Quenched free energy of a disordered Ising chain in a field

Ising spins ± sit on an infinite chain. A step adds a spin, with weight x if it equals the last one, times u if it is + or v if it is −. Steps are independently of type A with (x, u) = (3, 3) or B with (x, u) = (4, 4), equally likely, and v = 2 throughout. Bound γ = lim ⟨ln Z⟩/N = −βf per step.

Bounds are rounded outwards (lower ones down, upper ones up), as are the least and greatest ratios below. Gaps come from the printed numbers.

The state is the last spin, + or −. From the old state (row) to the new (column), the transfer matrices are A = [9 2; 3 6] and B = [16 2; 4 8].

By Jensen, averaging Z itself bounds γ from above: (1/2)A + (1/2)B = [25 4; 7 14]/2 has the characteristic polynomial 2λ² − 39λ + 161 and top eigenvalue (39 + √233)/4 ≈ 13.5661, so γ ≤ 2.6076. Multiplying each type's matrix by some c > 0 only adds ⟨ln c⟩ to γ, but can improve this annealed bound (Morita). Annealing shifts the types' frequencies to 0.379 and 0.621, and c = (5, 3) counters that. It gives [93 16; 27 54]/2, with eigenvalue 51, and subtracting (1/2) ln 5 + (1/2) ln 3 leaves γ ≤ 2.5779. Such weights on runs of 2, 3 and 4 steps give 2.5777321, 2.5777312 and 2.5777310. From below, ln Z is convex in the entries' logarithms, so each entry may be replaced by its geometric mean: [12 2; 3.4641 6.9282] has eigenvalue 13.1191, and γ ≥ 2.5740.

End the product of matrices with the column e = (2, 1), which doesn't change γ. A step M after the k steps W multiplies Z by a weighted mean of the ratios of WMe's components to We's, whatever came earlier. So the mean logarithms of the least and greatest ratio bound γ.
k = 0: Ae = (20, 12): 10 to 12; Be = (34, 16): 16 to 17. So (1/2) ln 10 + (1/2) ln 16 ≤ γ ≤ (1/2) ln 12 + (1/2) ln 17, or 2.537 ≤ γ ≤ 2.660.
k = 1: AAe = (204, 132): 51/5 to 11; ABe = (338, 198): 33/2 to 169/10; BAe = (344, 176): 172/17 to 11; BBe = (576, 264): 33/2 to 288/17. So (1/4) ln(51/5) + (1/2) ln(33/2) + (1/4) ln(172/17) ≤ γ ≤ (1/2) ln 11 + (1/4) ln(169/10) + (1/4) ln(288/17), or 2.560 ≤ γ ≤ 2.614.
k = 2: AAAe = (2100, 1404): 175/17 to 117/11; AABe = (3438, 2202): 367/22 to 573/34; ABAe = (3448, 2088): 10.201 to 116/11; ABBe = (5712, 3312): 184/11 to 16.900; BAAe = (3528, 1872): 441/43 to 117/11; BABe = (5804, 2936): 367/22 to 1451/86; BBAe = (5856, 2784): 61/6 to 116/11; BBBe = (9744, 4416): 184/11 to 203/12. The unrounded ratios give 2.570 ≤ γ ≤ 2.594.
k = 3: AAAAe = (21708, 14724): 10.337 to 409/39; AAABe = (35346, 23526): 1307/78 to 16.832; AABAe = (35208, 22872): 10.240 to 10.387; AABBe = (58032, 37008): 16.806 to 16.880; ABAAe = (35496, 21816): 10.294 to 303/29; ABABe = (58108, 35028): 973/58 to 16.853; ABBAe = (58272, 34272): 10.201 to 238/23; ABBBe = (96528, 55728): 387/23 to 16.900; BAAAe = (36408, 19632): 10.319 to 409/39; BAABe = (59412, 31368): 1307/78 to 16.841; BABAe = (59344, 30496): 10.224 to 10.387; BABBe = (98016, 49344): 16.806 to 16.888; BBAAe = (60192, 29088): 627/61 to 303/29; BBABe = (98736, 46704): 973/58 to 16.861; BBBAe = (99264, 45696): 10.187 to 238/23; BBBBe = (164736, 74304): 387/23 to 16.907. The unrounded ratios give 2.5745 ≤ γ ≤ 2.5845.

Gaps are relative to the plain annealed bound's excess over the last row's midpoint, 0.0299.
k | sequences | γ ≥ | γ ≤ | gap | time
3 | 16 | 2.5745 | 2.5845 | 33% | <0.01 s
4 | 32 | 2.5763 | 2.5807 | 15% | <0.01 s
5 | 64 | 2.5771 | 2.5791 | 6.7% | <0.01 s
6 | 128 | 2.57746 | 2.57830 | 2.8% | <0.01 s
7 | 256 | 2.57761 | 2.57798 | 1.2% | <0.01 s
8 | 512 | 2.57768 | 2.57784 | 0.54% | <0.01 s
10 | 2,048 | 2.577721 | 2.577752 | 0.10% | <0.01 s
12 | 8,192 | 2.5777290 | 2.5777350 | 0.020% | 0.03 s
14 | 32,768 | 2.5777305 | 2.5777317 | 0.0040% | 0.1 s
16 | 131,072 | 2.57773085 | 2.57773107 | 0.00074% | 0.6 s

The periodic chain AB = [152 34; 72 54] grows at 2.5756 per step, below γ. Long pure stretches, with eigenvalues (15 + √33)/2 and 12 + 2√6, give 2.5832, above γ.